Ising chain, with J₁, J₂, K and h

An infinite chain has spins σ = ±1. The energy is the sum over i of w = J₁σᵢ₋₁σᵢ + J₂σᵢ₋₂σᵢ + Kσᵢ₋₃σᵢ₋₂σᵢ₋₁σᵢ − hσᵢ. Bound the least energy per site, E₀, over all sequences, for (J₁, J₂, K, h) = (4, 8, −1, 7), (2, 1, −2, 3) and (6, −8, −6, 7).

A sequence is a walk v → v′ on 8 states, the last three symbols, and w(x) is the cost of appending x. For any function u, u(v′) − u(v) telescopes, so E₀ ≥ min [w + u(v′) − u(v)] over all steps. Any cycle's mean cost is an upper bound, and the best u reaches the minimum mean cycle.

For (4, 8, −1, 7), no step is cheaper than appending + to +−−, so E₀ ≥ −4 − 8 − 1 − 7 = −20. Howard's policy iteration chooses one step p from each state, at first the cheapest. It keeps the best cycle, reroutes the states that miss it, and solves u(v) = w − (cycle mean) + u(v′) along p. The next round takes the steps of least w + u(v′). The table gives each round's p, after rerouting, and its u.

v | w(+) | w(−) | p₁ | u₁ | p₂ | u₂
+++ | 4 | −4 | − | 2 | − | 5
++− | −2 | 2 | + | 0 | − | 0
+−+ | −10 | 10 | + | −4 | + | 2
+−− | −20 | 20 | + | −20 | + | −11
−++ | 6 | −6 | − | 0 | − | 3
−+− | −4 | 4 | + | −2 | − | 2
−−+ | −12 | 12 | + | −6 | + | 0
−−− | −18 | 18 | + | −18 | + | −9

Gaps are relative to the full range of the energy per site, from the minimum to the maximum mean cycle, 27.
Round 1: repeating (++−) gives E₀ ≤ −6. The worst step, ++− → +−−, gives E₀ ≥ 2 − 20 = −18, a gap of 44%.
Round 2: repeating (−++−) gives E₀ ≤ −9. Take u = u₂. Then no excess Δ = w + u(v′) − u(v) + 9 is negative:

v | u | Δ(+) | Δ(−)
+++ | 5 | 13 | 0
++− | 0 | 9 | 0
+−+ | 2 | 0 | 19
+−− | −11 | 0 | 31
−++ | 3 | 17 | 0
−+− | 2 | 5 | 0
−−+ | 0 | 0 | 23
−−− | −9 | 0 | 27

Δ vanishes along +−− → −−+ → −++ → ++− → +−−, which repeats (++−−), so E₀ = K − J₂ = −9. No other cycle ties. A cheapest fault, …(++−−) ++−++−− (++−−)…, pays 9 on ++− → +−+. Now vary h ≥ 0 alone. As E₀ is concave, certificates at the crossings and limits (not shown) prove the whole table.

a ground state | E₀ | range
(++−−) | −9 | 0 ≤ h ≤ 16
(++−) | (−11 − h)/3 | 16 ≤ h ≤ 22
(+) | 11 − h | h ≥ 22

For (2, 1, −2, 3), no step is cheaper than appending + to +−−, so E₀ ≥ −2 − 1 − 2 − 3 = −8.

v | w(+) | w(−) | p₁ | u₁ | p₂ | u₂
+++ | −2 | 2 | + | 0 | − | 6
++− | −2 | 2 | + | 6 | + | 1
+−+ | 0 | 0 | + | 6 | − | 0
+−− | −8 | 8 | + | −4 | + | −4
−++ | 2 | −2 | + | 4 | − | 2
−+− | −6 | 6 | + | 2 | + | −3
−−+ | −4 | 4 | + | 2 | + | 1
−−− | −4 | 4 | + | 0 | + | 0

Gaps are relative to the full range, 7.
Round 1: repeating (+) gives E₀ ≤ −2. The worst step, ++− → +−−, gives E₀ ≥ 2 − 4 − 6 = −8, a gap of 86%.
Round 2: repeating (−+) gives E₀ ≤ −3. Take u = u₂. Then no excess Δ = w + u(v′) − u(v) + 3 is negative:

v | u | Δ(+) | Δ(−)
+++ | 6 | 1 | 0
++− | 1 | 0 | 0
+−+ | 0 | 5 | 0
+−− | −4 | 0 | 15
−++ | 2 | 9 | 0
−+− | −3 | 0 | 8
−−+ | 1 | 0 | 3
−−− | 0 | 0 | 7

Δ vanishes along −+− → +−+ → −+−, which repeats (+−), so E₀ = J₂ + K − J₁ = −3. The only other such cycle, (++−−), shares no state with it, so there is no residual entropy. Now vary K alone.

a ground state | E₀ | range
(+−) | K − 1 | K ≤ −3/4
(++−) | (−6 − K)/3 | −3/4 ≤ K ≤ 3/4
(+++−) | (−3 − 2K)/2 | K ≥ 3/4

For (6, −8, −6, 7), no step is cheaper than appending + to −+−, so E₀ ≥ −6 − 8 − 6 − 7 = −27.

v | w(+) | w(−) | p₁ | u₁
+++ | −15 | 15 | − | 40
++− | −15 | 15 | + | 5
+−+ | 13 | −13 | − | 0
+−− | −11 | 11 | + | 21
−++ | −3 | 3 | − | 28
−+− | −27 | 27 | + | −7
−−+ | 1 | −1 | − | 12
−−− | 1 | −1 | + | 33

Round 1: repeating (−+) gives E₀ ≤ −20. Take u = u₁. Then no excess Δ = w + u(v′) − u(v) + 20 is negative:

v | u | Δ(+) | Δ(−)
+++ | 40 | 5 | 0
++− | 5 | 0 | 51
+−+ | 0 | 61 | 0
+−− | 21 | 0 | 43
−++ | 28 | 29 | 0
−+− | −7 | 0 | 75
−−+ | 12 | 37 | 0
−−− | 33 | 0 | 19

Δ vanishes along −+− → +−+ → −+−, which repeats (+−), so E₀ = J₂ + K − J₁ = −20. No other cycle ties. A cheapest fault, …(+−) ++−+− (+−)…, pays 61 on +−+ → −++. Now vary h ≥ 0 alone.

a ground state | E₀ | range
(+−) | −20 | 0 ≤ h ≤ 12
(+) | −8 − h | h ≥ 12